What an optimal P, Q and G certificate looks like

Example 1: germene with its H3–C–Ge–H5 dihedral at 85°, in 6-31G

Germene (CH₄Ge, SMILES C=[GeH2]), turned about its C–Ge bond so that the dihedral H3–C–Ge–H5 is 85° (from 32°). Its nuclei are fixed at these points, in Å:
C 0.091 −0.002 −1.465
Ge −0.026 −0.016 0.329
H3 −0.433 −0.749 −2.041
H4 0.239 0.932 −1.984
H5 0.873 −0.872 1.178
H6 −0.395 1.214 1.111
We keep 12 electrons in 29 localized RHF/6-31G orbitals, and freeze 30 core electrons. Filled in Hartree–Fock: 1 = σ(C–Ge), 2 = π(C–Ge), 3 = σ(C–H3), 4 = σ(C–H4), 5 = σ(Ge–H5), 6 = σ(Ge–H6). Empty: 7 = σ*(C–Ge), 8 = π*(C–Ge), 9 = σ*(C–H3), 10 = σ*(C–H4), 11 = σ*(Ge–H5), 12 = σ*(Ge–H6). Outer (empty, and beyond the valence shells): 13–16 = s, px, py, pz on C; 17–25 = s, px, py, pz, dxy, dyz, dz², dxz, dx²−y² on Ge; 26 = s on H3; 27 = s on H4; 28 = s on H5; 29 = s on H6.

H is the Hamiltonian in these orbitals, defined by its integrals rounded to doubles, and E₀ is its lowest singlet energy, in this finite basis and not the continuum. Energies are in millihartree, measured from the Hartree–Fock energy, rounded to −2115.07945 hartree. Hartree–Fock means the solution that our iterations reach, which need not be the lowest. Bounds are proved, rounding errors included, and other numbers are only computed. The bounds are rounded outwards, and the windows between them come from the printed numbers. A solve can stop short of its optimum, usually by under 0.1 millihartree, so two solves of the same program can differ slightly.

A lower bound L comes from a semidefinite program that writes H − L as a sum of squares, plus terms that vanish at this electron number and spin. The P, Q and G conditions supply the squares O†O in which O is a sum of terms a_p a_q (P), of terms a†_p a†_q (Q), or of terms a†_p a_q and a constant (G).

An upper bound comes from a trial state, for which we try two or more choices of orbitals and starting point, suggested by a rough solve of a larger program that also has squares of cubic operators, and keep the most promising. Apart from the bound, we compute the state's second-order perturbation correction, from a random sample of its terms if there are too many to sum.

A selected-CI trial state of about 500,000 determinants in localized orbitals gives E₀ ≤ −197.6, and second-order perturbation theory would lower its energy by 1.7. P, Q and G give E₀ ≥ −253.8, so the window between the bounds is 56.2 wide.

Each condition splits into blocks by the spin of O. Singlet P has the terms b(p,q) = (a_p↑ a_q↓ + a_q↑ a_p↓)/√2 and b(p,p) = a_p↑ a_p↓, and singlet Q has their adjoints. Singlet G has e(p,q) = (a†_p↑ a_q↑ + a†_p↓ a_q↓)/√2. For a triplet block we show one spin component, which carries the weight of all three. Every term of G has its Hartree–Fock mean subtracted. A block's weight is the sum of its squared coefficients, its rank counts its orthogonal squares that weigh over 1 millihartree, and its slack is the mean of its squares in the trial state. The slacks add up to the window, apart from rounding. A spin multiplet of squares counts once in the rank, and in full in the weight.
block | rank | weight | slack
singlet P | 282 | 39000 | 6.72
triplet P | 223 | 72000 | 5.50
singlet Q | 13 | 1100 | 3.73
triplet Q | 0 | under 1 | 0.00
singlet G | 147 | 34000 | 29.07
triplet G | 85 | 22000 | 11.04

Let Z be a block's Gram matrix, so that its squares sum to Σ Z_AB A†B over its terms A and B. A term's weight is Z_AA. Completing the square on A splits off Z_AA O†O, with O = Σ_B (Z_AB/Z_AA) B. The bound is tight only if O nearly annihilates the ground state. If Hartree–Fock dominates that state, O is built mostly of terms that annihilate Hartree–Fock, and uses the other terms X to cancel what correlation leaves. If X is nearly orthogonal to the rest of those, its best coefficient is about −Σ_B c_B ⟨X†B⟩/⟨X†X⟩, where the c_B are the coefficients of the terms that annihilate Hartree–Fock. Below, means are in the trial state, in thousandths.

Singlet P. Here are some of its heaviest terms.
term | orbitals | weight
b(22,22) | outer dyz(Ge) | 870
b(25,25) | outer dx²−y²(Ge) | 820
b(23,23) | outer dz²(Ge) | 810
b(24,24) | outer dxz(Ge) | 800
b(21,21) | outer dxy(Ge) | 800
b(25,22) | outer dx²−y²(Ge) and outer dyz(Ge) | 770
b(22,21) | outer dyz(Ge) and outer dxy(Ge) | 740
b(25,23) | outer dx²−y²(Ge) and outer dz²(Ge) | 730

Complete the square on b(22,22). The largest term of O that doesn't annihilate Hartree–Fock is X = b(6,6), for σ(Ge–H6), with ⟨X†X⟩ = 978. The largest that do are these.
term B | orbitals | coefficient | ⟨B†B⟩ | ⟨X†B⟩
b(22,22) | outer dyz(Ge) | 1.00 | 0.0086 | −2
b(23,23) | outer dz²(Ge) | 0.18 | 0.010 | −1
b(24,24) | outer dxz(Ge) | 0.15 | 0.0078 | −1
b(25,25) | outer dx²−y²(Ge) | 0.11 | 0.0064 | −1
b(21,21) | outer dxy(Ge) | 0.10 | 0.0064 | −1
b(25,23) | outer dx²−y²(Ge) and outer dz²(Ge) | 0.10 | 0.0011 | −1
b(22,19) | outer dyz(Ge) and outer py(Ge) | −0.04 | 0.015 | 2
b(22,6) | outer dyz(Ge) and σ(Ge–H6) | 0.03 | 0.11 | −2
These suggest −(−1.00·2 − 0.18·1 − 0.15·1 − 0.11·1 − 0.10·1 − 0.10·1 − 0.04·2 − 0.03·2)/978 = 0.003 for the coefficient of X, and the certificate has 0.009.
With only the terms that annihilate Hartree–Fock, ⟨O†O⟩ would be 0.12. With all its terms it is 0.06.

Complete the square on b(25,22). Its largest terms are these.
term B | orbitals | coefficient | ⟨B†B⟩
b(25,22) | outer dx²−y²(Ge) and outer dyz(Ge) | 1.00 | 0.0017
b(24,21) | outer dxz(Ge) and outer dxy(Ge) | −0.25 | 0.0017
b(23,22) | outer dz²(Ge) and outer dyz(Ge) | −0.07 | under 0.001
b(22,17) | outer dyz(Ge) and outer s(Ge) | 0.04 | 0.0050
b(22,11) | outer dyz(Ge) and σ*(Ge–H5) | −0.04 | 0.022
b(25,19) | outer dx²−y²(Ge) and outer py(Ge) | −0.04 | 0.010
With only the terms that annihilate Hartree–Fock, ⟨O†O⟩ would be 0.02. With all its terms it is 0.01.

Triplet P. Here are some of its heaviest terms.
term | orbitals | weight
a25↑ a21↑ | outer dx²−y²(Ge) and outer dxy(Ge) | 2400
a23↑ a1↑ | outer dz²(Ge) and σ(C–Ge) | 1900
a24↑ a23↑ | outer dxz(Ge) and outer dz²(Ge) | 1800
a23↑ a22↑ | outer dz²(Ge) and outer dyz(Ge) | 1700
a24↑ a22↑ | outer dxz(Ge) and outer dyz(Ge) | 1500
a25↑ a24↑ | outer dx²−y²(Ge) and outer dxz(Ge) | 1500
a24↑ a21↑ | outer dxz(Ge) and outer dxy(Ge) | 1500
a22↑ a21↑ | outer dyz(Ge) and outer dxy(Ge) | 1400

Complete the square on a25↑ a21↑. Its largest terms are these.
term B | orbitals | coefficient | ⟨B†B⟩
a25↑ a21↑ | outer dx²−y²(Ge) and outer dxy(Ge) | 1.00 | 0.0023
a24↑ a22↑ | outer dxz(Ge) and outer dyz(Ge) | 0.15 | under 0.001
a25↑ a11↑ | outer dx²−y²(Ge) and σ*(Ge–H5) | 0.05 | 0.0039
a21↑ a12↑ | outer dxy(Ge) and σ*(Ge–H6) | −0.05 | 0.0041
a28↑ a25↑ | outer s(H5) and outer dx²−y²(Ge) | 0.03 | under 0.001
a21↑ a6↑ | outer dxy(Ge) and σ(Ge–H6) | 0.03 | 0.055
With only the terms that annihilate Hartree–Fock, ⟨O†O⟩ would be 0.00. With all its terms it is 0.00.

Complete the square on a24↑ a21↑. Its largest terms are these.
term B | orbitals | coefficient | ⟨B†B⟩
a24↑ a21↑ | outer dxz(Ge) and outer dxy(Ge) | 1.00 | under 0.001
a25↑ a22↑ | outer dx²−y²(Ge) and outer dyz(Ge) | 0.24 | under 0.001
a23↑ a22↑ | outer dz²(Ge) and outer dyz(Ge) | 0.22 | 0.0013
a24↑ a11↑ | outer dxz(Ge) and σ*(Ge–H5) | 0.03 | 0.0041
a22↑ a7↑ | outer dyz(Ge) and σ*(C–Ge) | −0.03 | 0.0082
With only the terms that annihilate Hartree–Fock, ⟨O†O⟩ would be 0.00. With all its terms it is 0.00.

Singlet Q. Here are some of its heaviest terms.
term | orbitals | weight
b(4,4)† | σ(C–H4) | 190
b(3,3)† | σ(C–H3) | 190
b(6,6)† | σ(Ge–H6) | 180
b(5,5)† | σ(Ge–H5) | 170
b(1,1)† | σ(C–Ge) | 120
b(2,1)† | π(C–Ge) and σ(C–Ge) | 41
b(2,2)† | π(C–Ge) | 22
b(3,1)† | σ(C–H3) and σ(C–Ge) | 15

Complete the square on b(4,4)†. The largest term of O that doesn't annihilate Hartree–Fock is X = b(10,10)†, for σ*(C–H4), with ⟨X†X⟩ = 984. The largest that do are these.
term B | orbitals | coefficient | ⟨B†B⟩ | ⟨X†B⟩
b(4,4)† | σ(C–H4) | 1.00 | 8.7 | −80
b(3,3)† | σ(C–H3) | 0.19 | 9.0 | −8
b(1,1)† | σ(C–Ge) | 0.17 | 6.4 | −10
b(4,3)† | σ(C–H4) and σ(C–H3) | 0.13 | 1.9 | 8
b(4,1)† | σ(C–H4) and σ(C–Ge) | 0.11 | 2.1 | 12
b(2,2)† | π(C–Ge) | 0.10 | 91.1 | −6
b(8,2)† | π*(C–Ge) and π(C–Ge) | 0.09 | 28.4 | 1
These suggest −(−1.00·80 − 0.19·8 − 0.17·10 + 0.13·8 + 0.11·12 − 0.10·6 + 0.09·1)/984 = 0.083 for the coefficient of X, and the certificate has 0.106.
With only the terms that annihilate Hartree–Fock, ⟨O†O⟩ would be 12.0. With all its terms it is 3.4.

Singlet G. Here are some of its heaviest terms.
term | orbitals | weight
e(1,23) | outer dz²(Ge) → σ(C–Ge) | 990
e(1,24) | outer dxz(Ge) → σ(C–Ge) | 650
e(6,25) | outer dx²−y²(Ge) → σ(Ge–H6) | 630
e(3,26) | outer s(H3) → σ(C–H3) | 620
e(5,21) | outer dxy(Ge) → σ(Ge–H5) | 610
e(1,22) | outer dyz(Ge) → σ(C–Ge) | 610
e(6,21) | outer dxy(Ge) → σ(Ge–H6) | 600
e(6,22) | outer dyz(Ge) → σ(Ge–H6) | 600

Complete the square on e(1,23). The largest term of O that doesn't annihilate Hartree–Fock is X = e(7,1), for σ(C–Ge) → σ*(C–Ge), with ⟨X†X⟩ = 981. The largest that do are these.
term B | orbitals | coefficient | ⟨B†B⟩ | ⟨X†B⟩
e(1,23) | outer dz²(Ge) → σ(C–Ge) | 1.00 | 0.064 | 2
e(2,24) | outer dxz(Ge) → π(C–Ge) | −0.35 | 0.079 | −1
e(6,22) | outer dyz(Ge) → σ(Ge–H6) | −0.16 | 0.061 | 2
e(1,20) | outer pz(Ge) → σ(C–Ge) | 0.14 | 1.0 | 7
e(3,23) | outer dz²(Ge) → σ(C–H3) | −0.13 | 0.0068 | 1
e(5,22) | outer dyz(Ge) → σ(Ge–H5) | 0.12 | 0.048 | −1
e(8,24) | outer dxz(Ge) → π*(C–Ge) | 0.11 | 0.11 | 0
e(6,23) | outer dz²(Ge) → σ(Ge–H6) | −0.11 | 0.038 | −2
These suggest −(1.00·2 + 0.35·1 − 0.16·2 + 0.14·7 − 0.13·1 − 0.12·1 + 0.11·2)/981 = −0.003 for the coefficient of X, and the certificate has −0.011.
With only the terms that annihilate Hartree–Fock, ⟨O†O⟩ would be 0.57. With all its terms it is 0.11.

Complete the square on e(1,22). The largest term of O that doesn't annihilate Hartree–Fock is X = e(12,1), for σ(C–Ge) → σ*(Ge–H6), with ⟨X†X⟩ = 970. The largest that do are these.
term B | orbitals | coefficient | ⟨B†B⟩ | ⟨X†B⟩
e(1,22) | outer dyz(Ge) → σ(C–Ge) | 1.00 | 0.059 | 2
e(2,21) | outer dxy(Ge) → π(C–Ge) | −0.33 | 0.060 | −2
e(6,25) | outer dx²−y²(Ge) → σ(Ge–H6) | 0.30 | 0.037 | 2
e(5,25) | outer dx²−y²(Ge) → σ(Ge–H5) | −0.22 | 0.036 | −1
e(1,19) | outer py(Ge) → σ(C–Ge) | 0.22 | 0.13 | 3
These suggest −(1.00·2 + 0.33·2 + 0.30·2 + 0.22·1 + 0.22·3)/970 = −0.004 for the coefficient of X, and the certificate has −0.013.
With only the terms that annihilate Hartree–Fock, ⟨O†O⟩ would be 0.55. With all its terms it is 0.21.

Triplet G. Here are some of its heaviest terms.
term | orbitals | weight
a†1↓ a23↑ | outer dz²(Ge) → σ(C–Ge) | 930
a†6↓ a29↑ | outer s(H6) → σ(Ge–H6) | 840
a†5↓ a28↑ | outer s(H5) → σ(Ge–H5) | 820
a†4↓ a27↑ | outer s(H4) → σ(C–H4) | 650
a†3↓ a26↑ | outer s(H3) → σ(C–H3) | 630
a†1↓ a24↑ | outer dxz(Ge) → σ(C–Ge) | 550
a†6↓ a25↑ | outer dx²−y²(Ge) → σ(Ge–H6) | 500
a†5↓ a21↑ | outer dxy(Ge) → σ(Ge–H5) | 490

Complete the square on a†1↓ a23↑. The largest term of O that doesn't annihilate Hartree–Fock is X = a†7↓ a1↑, for σ(C–Ge) → σ*(C–Ge), with ⟨X†X⟩ = 972. The largest that do are these.
term B | orbitals | coefficient | ⟨B†B⟩ | ⟨X†B⟩
a†1↓ a23↑ | outer dz²(Ge) → σ(C–Ge) | 1.00 | 0.029 | −2
a†2↓ a24↑ | outer dxz(Ge) → π(C–Ge) | −0.33 | 0.022 | 2
a†6↓ a22↑ | outer dyz(Ge) → σ(Ge–H6) | −0.18 | 0.026 | 1
a†5↓ a22↑ | outer dyz(Ge) → σ(Ge–H5) | 0.15 | 0.024 | −1
a†3↓ a23↑ | outer dz²(Ge) → σ(C–H3) | −0.13 | 0.0028 | 0
a†5↓ a24↑ | outer dxz(Ge) → σ(Ge–H5) | −0.12 | 0.022 | 1
These suggest −(−1.00·2 − 0.33·2 − 0.18·1 − 0.15·1 − 0.12·1)/972 = 0.003 for the coefficient of X, and the certificate has 0.009.
With only the terms that annihilate Hartree–Fock, ⟨O†O⟩ would be 0.15. With all its terms it is 0.04.

Complete the square on a†1↓ a24↑. The largest term of O that doesn't annihilate Hartree–Fock is X = a†8↓ a1↑, for σ(C–Ge) → π*(C–Ge), with ⟨X†X⟩ = 881. The largest that do are these.
term B | orbitals | coefficient | ⟨B†B⟩ | ⟨X†B⟩
a†1↓ a24↑ | outer dxz(Ge) → σ(C–Ge) | 1.00 | 0.020 | 1
a†2↓ a25↑ | outer dx²−y²(Ge) → π(C–Ge) | −0.37 | 0.018 | −1
a†6↓ a21↑ | outer dxy(Ge) → σ(Ge–H6) | −0.25 | 0.015 | −1
a†5↓ a21↑ | outer dxy(Ge) → σ(Ge–H5) | 0.24 | 0.022 | 0
a†3↓ a24↑ | outer dxz(Ge) → σ(C–H3) | −0.18 | 0.0021 | 0
a†1↓ a18↑ | outer px(Ge) → σ(C–Ge) | 0.18 | 0.20 | 2
a†2↓ a23↑ | outer dz²(Ge) → π(C–Ge) | 0.18 | 0.024 | 1
a†8↓ a25↑ | outer dx²−y²(Ge) → π*(C–Ge) | 0.15 | 0.056 | 0
These suggest −(1.00·1 + 0.37·1 + 0.25·1 + 0.18·2 + 0.18·1)/881 = −0.002 for the coefficient of X, and the certificate has −0.009.
With only the terms that annihilate Hartree–Fock, ⟨O†O⟩ would be 0.22. With all its terms it is 0.11.

Example 2: germene with its H3–C–Ge–H5 dihedral at 80°, in 6-311G

The definitions and methods carry over from above, with every symbol now referring to this example.

Germene (CH₄Ge, SMILES C=[GeH2]), turned about its C–Ge bond so that the dihedral H3–C–Ge–H5 is 80° (from 32°). Its nuclei are fixed at these points, in Å:
C 0.091 −0.001 −1.465
Ge −0.026 −0.015 0.329
H3 −0.4 −0.771 −2.039
H4 0.199 0.938 −1.987
H5 0.835 −0.912 1.175
H6 −0.341 1.228 1.115
We keep 12 electrons in 49 localized RHF/6-311G orbitals, and freeze 30 core electrons. Filled in Hartree–Fock: 1 = σ(C–Ge), 2 = π(C–Ge), 3 = σ(C–H3), 4 = σ(C–H4), 5 = σ(Ge–H5), 6 = σ(Ge–H6). Empty: 7 = σ*(C–Ge), 8 = π*(C–Ge), 9 = σ*(C–H3), 10 = σ*(C–H4), 11 = σ*(Ge–H5), 12 = σ*(Ge–H6). Outer (empty, and beyond the valence shells): 13–20 = s, s′, px, py, pz, px′, py′, pz′ on C; 21–41 = s, s′, s′′, s′′′, px, py, pz, px′, py′, pz′, px′′, py′′, pz′′, px′′′, py′′′, pz′′′, dxy, dyz, dz², dxz, dx²−y² on Ge; 42–43 = s, s′ on H3; 44–45 = s, s′ on H4; 46–47 = s, s′ on H5; 48–49 = s, s′ on H6.

Energies are in millihartree, measured from the Hartree–Fock energy, rounded to −2115.38254 hartree.

A selected-CI trial state of about 990,000 determinants in natural orbitals gives E₀ ≤ −210.5, and second-order perturbation theory would lower its energy by 5.5. P, Q and G give E₀ ≥ −272.1, so the window between the bounds is 61.6 wide.

block | rank | weight | slack
singlet P | 942 | 470000 | 8.30
triplet P | 763 | 410000 | 6.47
singlet Q | 12 | 1000 | 3.60
triplet Q | 0 | under 1 | 0.00
singlet G | 483 | 1800000 | 31.56
triplet G | 380 | 1800000 | 11.59

Singlet P. Here are some of its heaviest terms.
term | orbitals | weight
b(14,14) | outer s′(C) | 8100
b(23,3) | outer s′′(Ge) and σ(C–H3) | 4400
b(23,1) | outer s′′(Ge) and σ(C–Ge) | 4000
b(23,2) | outer s′′(Ge) and π(C–Ge) | 3800
b(23,5) | outer s′′(Ge) and σ(Ge–H5) | 3400
b(23,4) | outer s′′(Ge) and σ(C–H4) | 3300
b(22,3) | outer s′(Ge) and σ(C–H3) | 3200
b(23,6) | outer s′′(Ge) and σ(Ge–H6) | 3100

Complete the square on b(14,14). Its largest terms are these.
term B | orbitals | coefficient | ⟨B†B⟩
b(14,14) | outer s′(C) | 1.00 | 0.0016
b(14,13) | outer s′(C) and outer s(C) | 0.16 | 0.016
b(14,10) | outer s′(C) and σ*(C–H4) | −0.06 | 0.0092
b(14,9) | outer s′(C) and σ*(C–H3) | −0.06 | 0.0092
b(14,7) | outer s′(C) and σ*(C–Ge) | −0.05 | 0.015
With only the terms that annihilate Hartree–Fock, ⟨O†O⟩ would be 0.00. With all its terms it is 0.00.

Complete the square on b(22,3). Its largest terms are these.
term B | orbitals | coefficient | ⟨B†B⟩
b(23,3) | outer s′′(Ge) and σ(C–H3) | 1.16 | 0.074
b(22,3) | outer s′(Ge) and σ(C–H3) | 1.00 | 0.027
b(24,3) | outer s′′′(Ge) and σ(C–H3) | −0.38 | 0.055
b(21,3) | outer s(Ge) and σ(C–H3) | 0.35 | 1.7
b(23,22) | outer s′′(Ge) and outer s′(Ge) | −0.12 | under 0.001
b(23,23) | outer s′′(Ge) | −0.11 | under 0.001
b(44,23) | outer s(H4) and outer s′′(Ge) | −0.10 | under 0.001
b(23,2) | outer s′′(Ge) and π(C–Ge) | 0.10 | 0.067
With only the terms that annihilate Hartree–Fock, ⟨O†O⟩ would be 0.00. With all its terms it is 0.00.

Triplet P. Here are some of its heaviest terms.
term | orbitals | weight
a14↑ a1↑ | outer s′(C) and σ(C–Ge) | 7400
a14↑ a4↑ | outer s′(C) and σ(C–H4) | 7200
a14↑ a3↑ | outer s′(C) and σ(C–H3) | 7200
a23↑ a1↑ | outer s′′(Ge) and σ(C–Ge) | 4800
a23↑ a6↑ | outer s′′(Ge) and σ(Ge–H6) | 4800
a22↑ a6↑ | outer s′(Ge) and σ(Ge–H6) | 4500
a22↑ a1↑ | outer s′(Ge) and σ(C–Ge) | 4400
a23↑ a3↑ | outer s′′(Ge) and σ(C–H3) | 4400

Complete the square on a14↑ a1↑. Its largest terms are these.
term B | orbitals | coefficient | ⟨B†B⟩
a14↑ a1↑ | outer s′(C) and σ(C–Ge) | 1.00 | 0.056
a14↑ a3↑ | outer s′(C) and σ(C–H3) | 0.40 | 0.054
a14↑ a4↑ | outer s′(C) and σ(C–H4) | 0.40 | 0.055
a13↑ a1↑ | outer s(C) and σ(C–Ge) | 0.16 | 1.1
a14↑ a2↑ | outer s′(C) and π(C–Ge) | 0.16 | 0.050
a20↑ a1↑ | outer pz′(C) and σ(C–Ge) | −0.11 | 0.14
a20↑ a4↑ | outer pz′(C) and σ(C–H4) | −0.09 | 0.24
With only the terms that annihilate Hartree–Fock, ⟨O†O⟩ would be 0.00. With all its terms it is 0.00.

Complete the square on a22↑ a1↑. Its largest terms are these.
term B | orbitals | coefficient | ⟨B†B⟩
a22↑ a1↑ | outer s′(Ge) and σ(C–Ge) | 1.00 | 0.018
a23↑ a1↑ | outer s′′(Ge) and σ(C–Ge) | 0.43 | 0.065
a24↑ a1↑ | outer s′′′(Ge) and σ(C–Ge) | −0.29 | 0.047
a30↑ a1↑ | outer pz′(Ge) and σ(C–Ge) | −0.26 | 0.094
a33↑ a1↑ | outer pz′′(Ge) and σ(C–Ge) | −0.22 | 0.082
a21↑ a1↑ | outer s(Ge) and σ(C–Ge) | 0.18 | 1.4
With only the terms that annihilate Hartree–Fock, ⟨O†O⟩ would be 0.00. With all its terms it is 0.00.

Singlet Q. Here are some of its heaviest terms.
term | orbitals | weight
b(4,4)† | σ(C–H4) | 180
b(3,3)† | σ(C–H3) | 180
b(5,5)† | σ(Ge–H5) | 170
b(6,6)† | σ(Ge–H6) | 170
b(1,1)† | σ(C–Ge) | 110
b(2,1)† | π(C–Ge) and σ(C–Ge) | 38
b(2,2)† | π(C–Ge) | 21
b(3,1)† | σ(C–H3) and σ(C–Ge) | 12

Complete the square on b(4,4)†. The largest term of O that doesn't annihilate Hartree–Fock is X = b(10,10)†, for σ*(C–H4), with ⟨X†X⟩ = 984. The largest that do are these.
term B | orbitals | coefficient | ⟨B†B⟩ | ⟨X†B⟩
b(4,4)† | σ(C–H4) | 1.00 | 8.7 | −80
b(3,3)† | σ(C–H3) | 0.19 | 8.9 | −9
b(1,1)† | σ(C–Ge) | 0.16 | 6.6 | −10
b(4,3)† | σ(C–H4) and σ(C–H3) | 0.13 | 2.0 | 9
b(4,1)† | σ(C–H4) and σ(C–Ge) | 0.11 | 2.1 | 12
These suggest −(−1.00·80 − 0.19·9 − 0.16·10 + 0.13·9 + 0.11·12)/984 = 0.082 for the coefficient of X, and the certificate has 0.108.
With only the terms that annihilate Hartree–Fock, ⟨O†O⟩ would be 11.9. With all its terms it is 3.7.

Singlet G. Here are some of its heaviest terms.
term | orbitals | weight
e(23,23) | outer s′′(Ge) | 14000
e(22,23) | outer s′′(Ge) → outer s′(Ge) | 13000
e(35,23) | outer s′′(Ge) → outer py′′′(Ge) | 12000
e(34,23) | outer s′′(Ge) → outer px′′′(Ge) | 12000
e(36,23) | outer s′′(Ge) → outer pz′′′(Ge) | 11000
e(23,22) | outer s′(Ge) → outer s′′(Ge) | 11000
e(6,23) | outer s′′(Ge) → σ(Ge–H6) | 10000
e(24,23) | outer s′′(Ge) → outer s′′′(Ge) | 10000

Complete the square on e(23,23). Its largest terms are these.
term B | orbitals | coefficient | ⟨B†B⟩
e(23,23) | outer s′′(Ge) | 1.00 | 0.078
e(23,22) | outer s′(Ge) → outer s′′(Ge) | 0.88 | 0.028
e(34,34) | outer px′′′(Ge) | 0.33 | 0.016
e(35,35) | outer py′′′(Ge) | 0.32 | 0.024
e(36,36) | outer pz′′′(Ge) | 0.32 | 0.054
With only the terms that annihilate Hartree–Fock, ⟨O†O⟩ would be 0.03. With all its terms it is 0.00.

Complete the square on e(36,23). Its largest terms are these.
term B | orbitals | coefficient | ⟨B†B⟩
e(36,23) | outer s′′(Ge) → outer pz′′′(Ge) | 1.00 | 0.077
e(36,22) | outer s′(Ge) → outer pz′′′(Ge) | 0.86 | 0.028
e(36,21) | outer s(Ge) → outer pz′′′(Ge) | 0.30 | 1.8
e(36,24) | outer s′′′(Ge) → outer pz′′′(Ge) | −0.29 | 0.057
e(33,23) | outer s′′(Ge) → outer pz′′(Ge) | 0.07 | 0.078
With only the terms that annihilate Hartree–Fock, ⟨O†O⟩ would be 0.00. With all its terms it is 0.00.

Triplet G. Here are some of its heaviest terms.
term | orbitals | weight
a†3↓ a23↑ | outer s′′(Ge) → σ(C–H3) | 16000
a†1↓ a23↑ | outer s′′(Ge) → σ(C–Ge) | 15000
a†5↓ a23↑ | outer s′′(Ge) → σ(Ge–H5) | 14000
a†2↓ a23↑ | outer s′′(Ge) → π(C–Ge) | 14000
a†6↓ a23↑ | outer s′′(Ge) → σ(Ge–H6) | 14000
a†4↓ a23↑ | outer s′′(Ge) → σ(C–H4) | 14000
a†34↓ a23↑ | outer s′′(Ge) → outer px′′′(Ge) | 12000
a†35↓ a23↑ | outer s′′(Ge) → outer py′′′(Ge) | 12000

Complete the square on a†3↓ a23↑. Its largest terms are these.
term B | orbitals | coefficient | ⟨B†B⟩
a†3↓ a23↑ | outer s′′(Ge) → σ(C–H3) | 1.00 | 0.0035
a†3↓ a22↑ | outer s′(Ge) → σ(C–H3) | 0.86 | under 0.001
a†3↓ a24↑ | outer s′′′(Ge) → σ(C–H3) | −0.31 | 0.0024
a†3↓ a21↑ | outer s(Ge) → σ(C–H3) | 0.30 | 0.070
a†44↓ a23↑ | outer s′′(Ge) → outer s(H4) | −0.04 | 0.077
a†9↓ a23↑ | outer s′′(Ge) → σ*(C–H3) | −0.04 | 0.075
With only the terms that annihilate Hartree–Fock, ⟨O†O⟩ would be 0.00. With all its terms it is 0.00.

Complete the square on a†5↓ a23↑. Its largest terms are these.
term B | orbitals | coefficient | ⟨B†B⟩
a†5↓ a23↑ | outer s′′(Ge) → σ(Ge–H5) | 1.00 | 0.018
a†5↓ a22↑ | outer s′(Ge) → σ(Ge–H5) | 0.80 | 0.0056
a†5↓ a21↑ | outer s(Ge) → σ(Ge–H5) | 0.29 | 0.37
a†5↓ a24↑ | outer s′′′(Ge) → σ(Ge–H5) | −0.28 | 0.014
a†36↓ a23↑ | outer s′′(Ge) → outer pz′′′(Ge) | −0.05 | 0.077
a†36↓ a22↑ | outer s′(Ge) → outer pz′′′(Ge) | −0.04 | 0.028
a†3↓ a23↑ | outer s′′(Ge) → σ(C–H3) | 0.04 | 0.0035
With only the terms that annihilate Hartree–Fock, ⟨O†O⟩ would be 0.00. With all its terms it is 0.00.